Two electrons in a double well, in one dimension

Two electrons (ħ = m = 1) move in the continuum on the whole line, in the potential v(x) = −3/cosh²(x + 1.5) − 2/cosh²(x − 1.5). They have the softened Coulomb repulsion w(r) = 0.5/√(r² + 0.25). E is the lowest singlet, and E′ the lowest triplet.

Bounds, including those on v, orbital energies and Onsager's cost, are rounded outwards (lower ones down, upper ones up). Gaps and the percentage recovered come from the printed numbers.

Cutting the line at ±7 with Neumann conditions can only lower E, and v ≥ −0.001 outside. With one or two electrons out there, their repulsion dropped and the rest bounded as below, the energy is at least −2.042 − 0.001 = −2.043 or −2 × 0.001 = −0.002. So a lower bound for |x| < 7 holds on the whole line, up to −2.043.

Inside the cuts, orbitals 1 to 7 have energies of at least −2.042, −1.290, −0.574, −0.101, 0.041, 0.122, 0.375. Dropping w gives E ≥ −2 × 2.042 = −4.084.

Onsager: w is positive definite, so the two electrons with countercharges 1.3 and 0.3 at −1.5 and 1.5 have energy ≥ 0, self-terms included. In place of their repulsion, v gains 1.3w(|x + 1.5|) + 0.3w(|x − 1.5|), at a cost of ½(2 + 1.3² + 0.3²)w(0) + 0.39w(3) ≤ 1.955. The new levels inside the cuts give E ≥ −2 × 1.044 − 1.955 = −4.043, recovering 6% of w's effect (about 0.639).

A preliminary trial state gives E ≤ −3.44. Bazley's inequality w ≥ P[P(w + c)⁻¹P]⁻¹P − c holds for any projection P and shift c > 0. If P keeps the orbital products with energy under the cutoff −3.44 + c, all others stay at or above −3.44, and a finite matrix gives the bound. For the orbitals (1,1) alone, ⟨w⟩ ≈ 0.666 would become 1/0.7563 − 0.7 ≈ 0.622 at c = 0.7. The cutoff −2.74 keeps (1,1) and (1,2), where 1/(w + 0.7) ≈ [[0.756, −0.047], [−0.047, 1.104]]. From unrounded entries and orbital energies, H becomes [[−3.45756, 0.05687], [0.05687, −3.12291]], which gives −3.467. The best trial state's main configurations in the first eight orbitals have these uncertified weights.
orbitals | energy | in that matrix's lowest state | in the best trial state (hard-wall orbitals)
(1,1) | −2 × 2.042 = −4.084 | 0.9734 | 0.9598
(1,2) | −2.042 − 1.290 = −3.332 | 0.0266 | 0.0344
(1,4) | −2.042 − 0.101 = −2.143 | left out | 0.0016
(3,3) | −2 × 0.574 = −1.148 | left out | 0.0011
(1,7) | −2.042 + 0.375 = −1.667 | left out | 0.0006
(1,5) | −2.042 + 0.041 = −2.001 | left out | 0.0005
(2,3) | −1.290 − 0.574 = −1.864 | left out | 0.0004
all others | – | under 0.0005 | 0.0016

Rayleigh–Ritz with walls at ±7 gives upper bounds, and gaps are relative to w's effect, 0.639.
c | cutoff | Neumann states | lower | upper | gap | time
0.7 | −2.74 | 2 | −3.467 | −3.430 | 5.8% | 50 ms
1.5 | −1.94 | 6 | −3.454 | −3.433 | 3.3% | 50 ms
3 | −0.44 | 21 | −3.4470 | −3.4414 | 0.88% | 50 ms
5 | 1.56 | 56 | −3.4455 | −3.4435 | 0.31% | 60 ms
10 | 6.56 | 140 | −3.44484 | −3.44450 | 0.053% | 80 ms
30 | 26.56 | 466 | −3.4447365 | −3.4447265 | 0.0016% | 0.26 s
So −3.4447365 ≤ E ≤ −3.4447265. The trial state has ⟨w⟩ ≈ 0.597 and largest natural occupations 1.993, 0.005, 0.002, under 0.001, with 1.88 and 0.12 electrons nearest to x = −1.5 and 1.5.

The same method encloses the other state.
state | bound without w (inside the cuts) | main orbitals and weight | lower | upper | minus E
lowest triplet | −3.332 | (1,2), over 99% | −3.1416909 | −3.1416836 | [0.3030356, 0.3030529]

Other repulsions give:
w | E | E′ − E
0.05/√(r² + 0.25) | [−4.01689, −4.01688] | [0.70529, 0.70531]
0.125/√(r² + 0.25) | [−3.91814, −3.91813] | [0.63542, 0.63544]
0.25/√(r² + 0.25) | [−3.75600, −3.75598] | [0.52087, 0.52090]
0.75/√(r² + 0.25) | [−3.17393, −3.17390] | [0.12358, 0.12362]